Weighted clusters for the spin-1/2 Heisenberg model on a six-coordinated tetragonal net, J = (0.6, 1, 0.2)

Spins 1/2 sit on an infinite six-coordinated tetragonal net. Its 3D cell has eight sites (A1 to A8), and A2(0,1,0) is A2 shifted by (0,1,0) cells. Each cell's 24 bonds form three symmetry classes:
class 1, J₁ = 0.6: A1–A2, A1–A2(0,1,0), A3–A5, A3–A5(1,0,0), A4–A6, A4–A6(1,0,0), A7–A8, A7–A8(0,−1,0) (making chains)
class 2, J₂ = 1: A1–A3, A1–A3(0,0,1), A2–A4, A2–A4(1,0,1), A5–A7, A5–A7(0,1,1), A6–A8(0,0,1), A6–A8(−1,−1,0) (making chains)
class 3, J₃ = 0.2: A1–A4(0,1,1), A1–A5(0,−1,0), A2–A3(1,0,1), A2–A6(1,−1,0), A3–A7(1,0,1), A4–A8(0,−1,1), A5–A8(−1,0,0), A6–A7 (making chains)
H = Σ J Sᵢ·Sⱼ counts each bond once, with ħ = 1. Bound the ground-state energy per site, e.

Bounds are rounded outwards (lower ones down, upper ones up). Unless stated otherwise, gaps and percentages come from the printed numbers.

Let c₁, c₂, c₃ be the means of ⟨S·S⟩ over each class. Then e = 0.6 c₁ + c₂ + 0.2 c₃. Adding angular momenta shows 2c₂ + c₃ ≥ −5/4 on a three-arm star (A1, A3, A3(0,0,1), A5(0,−1,0)) and 2c₁ + 2c₂ ≥ −3/2 on a four-arm star (A1, A2, A3, A2(0,1,0), A3(0,0,1)). Multiplying by 0.2 and 0.3 and summing gives e ≥ −0.7000.

Any state bounds e from above. These repeat a unit along the given cell vectors, perhaps with commuting or disjoint gates on top, so that interval arithmetic can evaluate them on the infinite lattice.
optimized unit | repeated by | e ≤
eight unentangled spins | (1,0,0) (0,1,0) (0,0,1) | −0.35 + 10⁻⁶
eight spins with 24 commuting gates exp(−iθSᶻSᶻ), one a bond, in local axes | (1,0,0) (0,1,0) (0,0,1) | −0.4880
two 12-site clusters | (1,1,2) (1,0,0) (1,−1,1) | −0.4584
one 16-site cluster joined by two 4-site, two 3-site and one 2-site gate | (1,1,2) (1,0,0) (0,1,0) | −0.4935

For Anderson's cluster bound, spread one cell's total couplings, 4.8 for c₁, 8 for c₂ and 1.6 for c₃, over the matching terms in a cluster, to make an operator W. Averaged over its symmetry copies, ⟨W⟩ = 8e in the ground state, so e ≥ λ/8 for its lowest eigenvalue λ. The weights can be tuned, and other terms added with weights that cancel over equivalent places, since neither changes that average. These are five of 46 clusters tried with tuned weights, each the best trade-off of bound and simplicity in its size range, except III, picked as a weaker contrast:
I, a pentagon with one of its 20 neighbours: A1, A2, A4, A2(−1,0,−1), A3, A5(0,−1,0)
II, a pentagon with three of its 20 neighbours: A1, A2, A4, A6(1,0,0), A2(0,1,0), A3, A2(−1,0,−1), A5(0,−1,0)
III, a hexagon with two of its 24 neighbours: A1, A2(0,1,0), A4(0,1,0), A8(0,0,1), A7(0,0,1), A5(0,−1,0), A3, A6
IV, A1 with its six neighbours and four further sites: A1, A3, A3(0,0,1), A2(0,1,0), A2, A5(0,−1,0), A4(0,1,1), A4, A6(1,0,0), A2(−1,0,−1), A5(1,0,1)
V, A1 with its six neighbours and six further sites: A1, A3, A3(0,0,1), A2(0,1,0), A2, A5(0,−1,0), A4(0,1,1), A5(1,0,1), A7(1,0,1), A4, A6(1,0,0), A3(1,0,1), A2(−1,0,−1)

The table has certified lower bounds on e, with the number of free weights in brackets. The gap is from a row's best bound to the best trial state's energy, relative to that energy's magnitude, 0.4935.
cluster | sites | bonds by class | equal weights | tuned weights | added pair terms | added four-site terms | gap | seconds
I | 6 | 1+3+2 | −0.7794 | −0.7112 (3) | none free | none free | 44% | <0.1
II | 8 | 3+3+3 | −0.6932 | −0.6518 (6) | −0.6231 (10) | −0.6223 (13) | 26% | 0.2
III | 8 | 2+4+2 | −0.8464 | −0.8462 (1) | −0.7705 (2) | none free | 56% | 0.2
IV | 11 | 4+4+4 | −0.6741 | −0.6166 (9) | −0.5742 (24) | not run | 16% | 1
V | 13 | 5+5+6 | −0.6584 | −0.6076 (13) | −0.5697 (42) | not run | 15% | 32
On V, tuned weights close 31% of the gap from −0.6584 and added pair terms 23%. The 6 sites of I beat the 8 of III by 0.0593.

Number the sites of V from 1 to 13. Each row's terms share its weight evenly.
for | terms | equal weight | mean in a ground state of that W | tuned weight
c₁ | 1–4 | 0.96 | −0.257 | 1.24
c₁ | 1–5 | 0.96 | −0.045 | 2.14
c₁ | 3–8 | 0.96 | −0.168 | 0.68
c₁ | 8–12 | 0.96 | −0.261 | 0.19
c₁ | 10–11 | 0.96 | −0.247 | 0.55
c₂ | 1–2 | 1.6 | −0.481 | 2.49
c₂ | 1–3 | 1.6 | −0.430 | 2.45
c₂ | 5–10 | 1.6 | −0.413 | 1.5
c₂ | 8–9 | 1.6 | −0.642 | 0.42
c₂ | 10–13 | 1.6 | −0.504 | 1.14
c₃ | 1–6 | 4/15 | −0.154 | 0.19
c₃ | 1–7 | 4/15 | −0.154 | 0.19
c₃ | 2–9 | 4/15 | 0.041 | 0.39
c₃ | 2–13 | 4/15 | −0.139 | 0.61
c₃ | 4–11 | 4/15 | −0.502 | 0.1
c₃ | 5–12 | 4/15 | −0.507 | 0.12
Equal weights let c₂ be −0.642 on 8–9 but −0.413 on the equivalent 5–10. Tuning gives these two terms the weights 0.42 and 1.5, and both means become −0.416 in a mixture of the tuned W's lowest states. For total Sᶻ = 1/2, 3/2, 5/2, 7/2, 9/2, W's lowest levels are −4.8615, −4.8615, −4.8587, −4.8090, −4.0232, and no other sector goes below the least of them. With these rounded weights, interval Cholesky factorization proves W ≥ −4.8615, so e ≥ −0.6077. The table's −0.6076 comes from a separate certificate, with the weights tuned to seven decimals.

That optimum still tells apart operators that the lattice makes equivalent. Added terms equalize the sets (a), (b) and (c) in turn, each the best of up to four tried, using seven of the 29 further free weights.
set | added terms | mean just before its turn | weight
(a) | S·S on 1–13 | 0.017 | 0.099
(a) | S·S on 2–8 | −0.076 | −0.619
(a) | S·S on 3–6 | 0.176 | 0.52
(b) | S·S on 3–12 | −0.034 | −0.246
(b) | S·S on 4–5 | 0.173 | 0.246
(c) | S·S on 1–8 | 0.071 | −0.637
(c) | S·S on 1–10 | 0.100 | −0.297
(c) | S·S on 2–4 | 0.215 | 0.95
(c) | S·S on 9–11 | −0.066 | −0.038
(c) | S·S on 9–12 | 0.113 | 0.022
The 16 earlier weights are now 2.107, 1.96, 0.348, 0.108, 0.277, 3.371, 3.226, 0.656, 0.169, 0.578, 0.897, 0, 0.078, 0.36, 0.078, 0.187. With this rounding, W ≥ −4.6563, so e ≥ −0.5821, a gain of 0.0256. With unrounded weights, the three steps bring 42%, 19% and 39% of the gain. The table's −0.5697 comes from a separate certificate, with all 42 free weights tuned to seven decimals.

The best lower bound is the table's entry for V with added pair terms, whose certificate isn't printed. So −0.5697 ≤ e ≤ −0.4935, which is 0.1435 to 0.2197 below the unentangled state's −0.35.
uncertified mean | optimum of cluster V | best trial state | difference × coefficient in e
c₁ | −0.2380 | −0.2121 | 0.0155
c₂ | −0.4264 | −0.3945 | 0.0319
c₃ | −0.0022 | 0.1407 | 0.0286
The last column adds up to 0.0760, which differs from cluster V's gap of 0.0762 owing to rounding.

Retuning cluster V, without added terms, at other values of J₃ gives these bounds, beside its uncertified means:
J₃ | e ≥ | c₁ | c₂ | c₃
−0.4 | −0.6936 | −0.31 | −0.42 | 0.21
−0.2 | −0.6513 | −0.30 | −0.43 | 0.21
0 | −0.6107 | −0.29 | −0.44 | 0.20
0.4 | −0.6430 | −0.27 | −0.39 | −0.21
0.6 | −0.6920 | −0.26 | −0.37 | −0.28
1 | −0.8231 | −0.24 | −0.31 | −0.37
Used as a trial state at another J₃, the original ground state has energy e + (c₃)(J₃ − 0.2), which can't be below that row's bound. Since e ≤ −0.4935, J₃ = 1 gives c₃ ≥ (−0.8231 + 0.4935)/0.8 ≥ −0.412.